A dilute three-dimensional Bose gas with a hard core and three repulsive steps

Spinless bosons fill space, with ħ = mass = 1 and a pair potential v(r) that is infinite for r < 0.7, 36 up to r = 0.8, 4 up to r = 0.9, 2.25 up to r = 1 and 0 beyond. We bound the ground-state energy per particle, e, in the thermodynamic limit, at the densities n = 0.0001, n = 5×10⁻⁷, n = 10⁻¹⁰ and n = 2×10⁻¹³.

Bounds on e are rounded outwards (lower ones down, upper ones up), and the gaps between them come from the printed numbers. Each k² is rounded down.

Solve ∇²f = vf outwards, with sinh(κr)/r and cosh(κr)/r, κ = √v: κ = 6 gives f′/f = 9.922 at r = 0.8, κ = 2 gives f′/f = 4.390 at r = 0.9 and κ = 1.5 gives f′/f = 2.7028 at r = 1. Matching 1 − a/r gives the scattering length a = 2.7028/3.7028 = 0.72993. Energies marked * are in units of the dilute limit, 2πna.

Dyson's lemma. If −∇²f + vf = k²f has f > 0 and f′ ≥ 0 up to R, then integrating along rays in the other particles' Voronoi cells gives H ≥ k²X/2, where X counts the particles with a neighbour within R. The others form a packing, so their share is at most √2/(nR³) (Hales), and e ≥ k²(1 − share)/2.

From above, take such an f with f′(b) just above 0, scaled to 1 from b on. Its product over pairs has e = (n/2)∫g(v − ½∇²ln f) (Jackson–Feenberg). The bracket is nonnegative, and as f ≤ 1 the pair distribution obeys g ≤ f²/(1 − h)², with h = n∫(1 − f²). So e ≤ e₂/(1 − h)², where e₂ = (n/2)∫(f′² + vf²).

Quantity | n = 0.0001 | n = 5×10⁻⁷ | n = 10⁻¹⁰ | n = 2×10⁻¹³
na³ | 0.0000389 | 1.94×10⁻⁷ | 3.89×10⁻¹¹ | 7.78×10⁻¹⁴
R | 30 | 180 | 3200 | 26000
k² | 0.0000847 | 3.78×10⁻⁷ | 6.68×10⁻¹¹ | 1.24×10⁻¹³
packed share | 0.524 | 0.485 | 0.432 | 0.40231
e* ≥ | 0.0439 | 0.0424 | 0.0413 | 0.0403
b | 10 | 60 | 1000 | 8000
h | 0.019053 | 0.00334 | 0.000184 | 0.0000235
e₂* | 1.094669 | 1.01475 | 1.0009 | 1.0001
e* ≤ | 1.1377 | 1.0216 | 1.0013 | 1.0002

Cells (Lieb–Yngvason). In Neumann cells of side ℓ, keep a share η of the kinetic energy, with gap Δ = ηπ²/(2ℓ²), and turn the rest into UX, with U = (1 − η)k²/2. In the constant state |0⟩ of p particles, let q be the chance that a pair is within R, and q₀ ≤ 1 its value without walls. Then ⟨X⟩ ≥ x = p(q/q₀)(1 − (1 − q₀)^(p−1)), and counting pairs gives ⟨X²⟩/⟨X⟩ ≤ w = min(p, p(p − 1)q[2 + (p − 2)(4q₀ + (p − 3)q)]/x). Since X ≥ X|0⟩⟨0|X/⟨X⟩, the cell's energy Eₚ is at least the smaller root of E² − (Δ + Uw)E + ΔUx, and E₁ = 0. If Eₚ ≥ μp − c up to a p at which Eₚ ≥ μp, superadditivity extends that to all p, and e ≥ μ − c/(nℓ³). The tables show a few p, and their x, w and Eₚ* use unrounded inputs.

n = 0.0001: ℓ = 28, R = 11, k² = 0.00186 and η = 0.39 give Δ* = 5.35, U* = 1.24 and q = 0.1561. Take μ* = 0.2813.
p | 2 | 4 | 6
x | 0.3122 | 1.438 | 2.835
w | 2.000 | 4.000 | 6.000
Eₚ* | 0.2737 | 1.026 | 1.694
Eₚ* − μ*p | −0.2889 | −0.0992 | 0.0062
The worst of all p ≤ 6 is p = 2, so e* ≥ 0.2813 − 0.2889/2.1952, which certifies 0.149.

n = 5×10⁻⁷: ℓ = 190, R = 56, k² = 0.0000127 and η = 0.33 give Δ* = 19.7, U* = 1.86 and q = 0.07514. Take μ* = 0.5102.
p | 2 | 3 | 9 | 14
x | 0.1503 | 0.4266 | 3.761 | 7.564
w | 2.000 | 2.567 | 9.000 | 14.00
Eₚ* | 0.2370 | 0.6548 | 4.277 | 7.176
Eₚ* − μ*p | −0.7834 | −0.8758 | −0.3148 | 0.0332
The worst of all p ≤ 14 is p = 3, so e* ≥ 0.5102 − 0.8758/3.4295, which certifies 0.254.

n = 10⁻¹⁰: ℓ = 4600, R = 690, k² = 6.67×10⁻⁹ and η = 0.16 give Δ* = 81.4, U* = 6.11 and q = 0.01187. Take μ* = 0.9834.
p | 2 | 4 | 9 | 18 | 27
x | 0.02374 | 0.1404 | 0.8136 | 3.249 | 7.015
w | 2.000 | 2.167 | 3.041 | 6.432 | 12.52
Eₚ* | 0.1263 | 0.7437 | 4.225 | 15.33 | 26.56
Eₚ* − μ*p | −1.8405 | −3.1899 | −4.6256 | −2.3712 | 0.0082
The worst of all p ≤ 27 is p = 9, so e* ≥ 0.9834 − 4.6256/9.7336, which certifies 0.508.

n = 2×10⁻¹³: ℓ = 46000, R = 4800, k² = 1.98×10⁻¹¹ and η = 0.1 give Δ* = 254, U* = 9.71 and q = 0.004220. Take μ* = 1.308.
p | 2 | 9 | 19 | 42 | 64
x | 0.008440 | 0.2988 | 1.386 | 6.616 | 14.73
w | 2.000 | 2.349 | 3.614 | 10.26 | 22.11
Eₚ* | 0.07619 | 2.690 | 12.36 | 54.58 | 98.09
Eₚ* − μ*p | −2.53981 | −9.082 | −12.492 | −0.356 | 14.378
The worst of all p ≤ 64 is p = 19, so e* ≥ 1.308 − 12.492/19.4672, which certifies 0.666.

Result | n = 0.0001 | n = 5×10⁻⁷ | n = 10⁻¹⁰ | n = 2×10⁻¹³
e* ≥, cells reoptimized for Temple's Ux(Δ − Uw)/(Δ − Ux) | 0.121 | 0.229 | 0.489 | 0.660
best gap/upper bound | 87% | 75% | 49% | 33%